Three qubits, and two modes with transverse coupling

With Pauli matrices X, Y, Z and untruncated oscillators a and b, in units of a's quantum,
H = 0.5(Z₁ + Z₂ + Z₃) + a†a + 0.5b†b + 0.5(X₁ + X₂ + X₃)(a + a†) + 0.3X₂(b + b†).
Bound the ground energy E from below, by sums of squares and by constraints on the ground state's moments.

Bounds are rounded outwards (lower ones down, upper ones up). Gaps and percentages come from the printed numbers, unless stated otherwise.

H is real and commutes with Z₁Z₂Z₃(−1)^(a†a + b†b) and the relabelling (3 → 1, 1 → 3). A Ritz state with up to 16 quanta gives E ≤ −2.69428, which is S ≈ 1.19 below the uncoupled level at −1.500. Dropping the squares A†A with A = 0.5(X₁ + X₂ + X₃) + a and 0.5A†A with A = 0.6X₂ + b leaves −0.93 + 0.5(Z₁ + Z₂ + Z₃) − 0.5(X₁X₂ + X₁X₃ + X₂X₃), so E ≥ −2.9300, a gap of 0.20 S.

Any other squares A†A may be dropped too, if what remains acts on the qubits alone. Letting A combine a, a†, b, b† and qubit operators of the same symmetry gives −2.7322, closing 84% of that gap. Further terms in A, the best pair first, with the runners-up in brackets:
X₁X₃a and X₁X₃a†: −2.7091, 94% closed (in their place, the pair with Z₁Z₃a would reach about −2.7194 and that with Z₂a −2.7229).
Z₂a and Z₂a†: −2.7061, 95% closed (in their place, the pair with (X₁X₂a + X₂X₃a) would reach about −2.7064 and that with Z₁Z₂Z₃a −2.7069).
(i(X₁Y₂a + Y₂X₃a)) and (i(X₁Y₂a† + Y₂X₃a†)): −2.7010, 97% closed (in their place, the pair with X₁X₃b would reach about −2.7038 and that with (X₁X₂a + X₂X₃a) −2.7039).
X₁X₃b and X₁X₃b†: −2.7002, 97% closed (in their place, the pair with Y₁Z₂Y₃a would reach about −2.7005 and that with (Y₁Y₂Z₃a + Z₁Y₂Y₃a) −2.7006).
(X₁X₂b + X₂X₃b) and (X₁X₂b† + X₂X₃b†): −2.6995, 98% closed (in their place, the pair with (Y₁Y₂Z₃a + Z₁Y₂Y₃a) would reach about −2.6999 and that with Y₁Z₂Y₃a −2.6999).

Pruned and rounded, such a certificate is H = R + Σ Qᵢⱼvᵢ†vⱼ, with Q positive semidefinite and given by its lower triangle:
v = (X₁ + X₃, i(Y₁ + Y₃), X₂, iY₂, X₁Z₂ + Z₂X₃, X₁X₂X₃, a, a†, b, X₁X₃a, X₁X₃a†),
Q = [0.335; −0.137, 0.067; −0.019, 0.054, 0.683; −0.035, 0.005, −0.253, 0.227; 0.023, −0.016, 0.063, −0.093, 0.051; 0.137, −0.038, −0.117, 0.094, −0.059, 0.234; 0.258, −0.078, 0.251, −0.094, 0.018, 0.039, 0.408; 0.167, −0.078, 0.013, −0.094, 0.056, 0.021, 0.095, 0.132; 0, 0, 0.3, 0, 0, 0, 0, 0, 0.5; 0.227, −0.069, −0.084, 0.046, −0.042, 0.283, 0.102, 0.08, 0, 0.374; −0.152, 0.069, 0.024, 0.046, −0.032, −0.047, −0.08, −0.102, 0, −0.095, 0.086].
Expanding reproduces H's terms with oscillators, for example:
X₁a: 0.258 + 0.167 + 0.227 − 0.152 = 0.5
X₂a: 0.251 + 0.013 + 0.283 − 0.047 = 0.5
X₂b: 0.3
a†a: 0.408 + 0.132 + 0.374 + 0.086 = 1
b†b: 0.5
iY₁a: 0.078 − 0.078 = 0
iY₂a: 0.094 − 0.094 = 0
X₁Z₂a: 0.018 + 0.056 − 0.042 − 0.032 = 0
X₁Z₃a: 0.069 − 0.069 = 0
X₁X₂X₃a: −0.084 + 0.024 + 0.039 + 0.021 = 0
What remains is R = −2.268 + 0.226(Z₁ + Z₃) − 0.098Z₂ − 0.05(X₁X₂ + X₂X₃) − 0.01(Y₁Y₂ + Y₂Y₃) − 0.032(Z₁Z₂ + Z₂Z₃) − 0.334X₁X₃ − 0.134Y₁Y₃ − 0.076(X₁X₂Z₃ + Z₁X₂X₃) + 0.096X₁Z₂X₃, whose lowest eigenvalue gives E ≥ −2.772. This short version closes 67% of the first gap.

Allowing every A that is linear in the oscillators is the same as minimizing ⟨H⟩ over moments of degree 2 with all ⟨A†A⟩ ≥ 0, and gives −2.6962. An eigenstate also has ⟨[H, O]⟩ = 0, which that optimum violates. Of the most violated cases, these four gain most, with shares from unrounded bounds:
[H, X₁X₃a²] = −X₁a − X₃a − X₁X₂X₃a − 2X₁X₃a² + i(X₁Y₃a² + Y₁X₃a²) has the mean −0.021. Imposed alone, it closes 1.5% of what is left.
[H, X₁X₂ab] = −0.3X₁a − 0.5(X₁b + X₂b) − 0.5X₁X₂X₃b − 1.5X₁X₂ab + i(X₁Y₂ab + Y₁X₂ab) has the mean −0.010. Imposed alone, it closes 1.5% of what is left.
[H, X₁X₂a²] = −X₁a − X₂a − X₁X₂X₃a − 2X₁X₂a² + i(X₁Y₂a² + Y₁X₂a²) has the mean −0.019. Imposed alone, it closes 1.4% of what is left.
[H, X₁X₃ab] = −0.5(X₁b + X₃b) − 0.3X₁X₂X₃a − 0.5X₁X₂X₃b − 1.5X₁X₃ab + i(X₁Y₃ab + Y₁X₃ab) has the mean −0.011. Imposed alone, it closes 1.2% of what is left.
A ground state has ⟨O†[H, O]⟩ ≥ 0 as well, since O cannot lower its energy. The cases that limit the fourth moments are
O = a²: ⟨X₁a†²a + X₂a†²a + X₃a†²a + 2a†²a²⟩ ≤ 0.
O = ab: ⟨0.3X₂a†b†a + 0.5(X₁a†b†b + X₂a†b†b + X₃a†b†b) + 1.5a†b†ab⟩ ≤ 0.
O = b²: ⟨0.6X₂b†²b + b†²b²⟩ ≤ 0.

In the table O runs over the products whose commutator fits the degree, and ⟨Oᵢ†[H, Oⱼ]⟩ is a positive matrix. A row keeps the bound from a subset of its constraints if that came out higher.
constraints | moments | lower bound | gap/S | time
degree 2: squares | 161 | −2.6962 | 0.0016 | 80 ms
and [H, O] | 161 | −2.69497 | 5.8e-4 | 0.1 s
and O†[H, O] | 161 | −2.69497* | 5.8e-4 | 0.5 s
degree 4: squares alone | 723 | −2.6962 | 0.0016 | 4 s
and O†[H, O] for O = a², ab, b² | 723 | −2.6955 | 0.0010 | 4 s
and [H, O] | 723 | −2.69445 | 1.4e-4 | 3 s
and O†[H, O] | 723 | −2.69445* | 1.4e-4 | 50 s
*Proved, but the solver was too inaccurate to tell whether these constraints give more.
Squares of degree 4 alone gain nothing, as their quartic terms cannot cancel. The solver's residuals are bounded with the ground state's ‖aᵏψ‖ ≤ 1.5ᵏ and ‖bᵏψ‖ ≤ 0.6ᵏ, which follow from taking those powers for O.

With ⟨H⟩ held below the Ritz bound, the sixth row encloses these moments of the equal mixture of ground states:
moment | first row's optimum (uncertified) | proved
⟨Z₁⟩ | −0.383 | [−0.383, −0.379]
⟨Z₂⟩ | −0.320 | [−0.320, −0.317]
⟨X₁a⟩ | −1.293 | [−1.293, −1.289]
⟨X₂a⟩ | −1.318 | [−1.318, −1.313]
⟨X₂b⟩ | −0.537 | [−0.537, −0.533]
⟨a²⟩ | 1.952 | [1.945, 1.952]
⟨a†a⟩ | 1.916 | [1.905, 1.914]
⟨b†b⟩ | 0.313 | [0.308, 0.311]